A random-field ferromagnet on the square lattice, repeating every 24 sites

The infinite square lattice consists of the integer points (x, y), with metric R² = x² + y². Spins σ = ±1 have H = −Σ J σσ′ − Σ η σ, with bonds on the pairs at R² = 1. The couplings have periods (6,0) and (0,4). Counting x from 0 along each row, the rows y = 0 to 3 of a cell are abcdef, ghijkl, mnopqr, stuvwx. Two letters name a bond, which may cross into the next cell. Unless listed, J = 1 and η = 0.

Sample 1: η = −1 on a, n; η = 1 on o, q, w; η = −2 on b; η = 2 on d, k, s, u; η = −3 on e; η = 3 on h, j, t; η = −4 on l; η = 4 on c, i, p, r, v.
Sample 2: η = 1 on d, e; η = −2 on r; η = −3 on c; η = −4 on h, m, u, w; η = 4 on l.
Sample 3: η = −1 on c, n, u, x; η = 1 on b, d, l, s, t; η = −2 on j; η = 2 on q; η = −3 on a, g; η = −4 on o, r; η = 4 on e, w.
Sample 4: η = −1 on r, w; η = 1 on a, f; η = −2 on e; η = 2 on k, m, t; η = −3 on v; η = 3 on q; η = −4 on j; η = 4 on c, g, h.

Bound each sample's ground-state energy per cell, E₀, over all configurations of the infinite lattice.

Per cell, E = −S + 2W, where S is the sum of the strengths |J| and |η|, and W is that sum over the broken (positive) terms. A path of bonds between opposite fields, written [a…b], must break a bond or an end's field. If such paths are weighted so that those through each term add to at most its strength, their total weight is at most W. Those tried here repeat no letter and have at most 6 terms.

Sample 1 has S = 99. Its shortest candidates have 3 terms ([as], [bc], [bh], [bt], [de], [ek], [ew], [hn], [kl], [lr], [no], [nt]), and the best weights give W ≥ 9. Breaking as, de, ek, ew, kl, lr, b, n in every cell (a single letter is a field) would pay for these, but gives [agh] no break. Allowing up to 4, 5 terms (43, 162 candidates) gives 10, 11.
The certificate puts weight 1 on [as], [bt], [bc], [de], [ek], [ew], [kl], [lr], [no], [hgl], [lfxs]. So E₀ ≥ −99 + 2·11 = −77.
Setting σ = +1 on the whole cell breaks a, b, e, l, n, so W = 11 and E₀ = −77. The shortest paths proved 82% of W.

Sample 2 has S = 75. Its shortest candidates have 3 terms ([cd], [ew], [lr]), and the best weights give W ≥ 3. Breaking cd, ew, lr in every cell would pay for these, but gives [dvw] no break. Allowing up to 4, 5 terms (11, 37 candidates) gives 4, 6.
The certificate puts weight 1 on [cd], [ew], [lr], [hgl], [lfxw], [lkqw]. So E₀ ≥ −75 + 2·6 = −63.
Setting σ = +1 only on l breaks fl, gl, kl, lr, d, e, so W = 6 and E₀ = −63. The shortest paths proved 50% of W.

Sample 3 has S = 83. Its shortest candidates have 3 terms ([ab], [as], [bc], [cd], [dj], [gl], [lr], [nt], [qr], [sx], [tu], [wx]), and the best weights give W ≥ 7. Breaking as, qr, b, d, l, t, x in every cell would pay for these, but gives [afe] no break. Allowing up to 4, 5 terms (53, 157 candidates) gives 12, 13.
The certificate puts weight 1 on [as], [ab], [dj], [gl], [nt], [wx], [afe], [cde], [ekj], [opq], [rqw], [uvw], [qklr]. So E₀ ≥ −83 + 2·13 = −57.
Setting σ = +1 only on e, k, q, w breaks de, ef, jk, kl, pq, qr, vw, wx, b, d, l, s, t, so W = 13 and E₀ = −57. The shortest paths proved 54% of W.

Sample 4 has S = 82. Its shortest candidates have 3 terms ([ef], [ek], [jk], [mr], [qr], [qw]), and the best weights give W ≥ 5. Breaking ef, ek, jk, qw, r in every cell would pay for these, but gives [cij] no break. Allowing up to 4, 5, 6 terms (30, 84, 300 candidates) gives 10, 10, 11.
The certificate puts weight 1 on [ek], [ef], [jk], [qr], [cij], [cdj], [qwv], [qpv], [tuv], [mrxw], [jponm]. So E₀ ≥ −82 + 2·11 = −60.
Setting σ = +1 on the whole cell breaks e, j, r, v, w, so W = 11 and E₀ = −60. The shortest paths proved 45% of W.

All this took 2 s.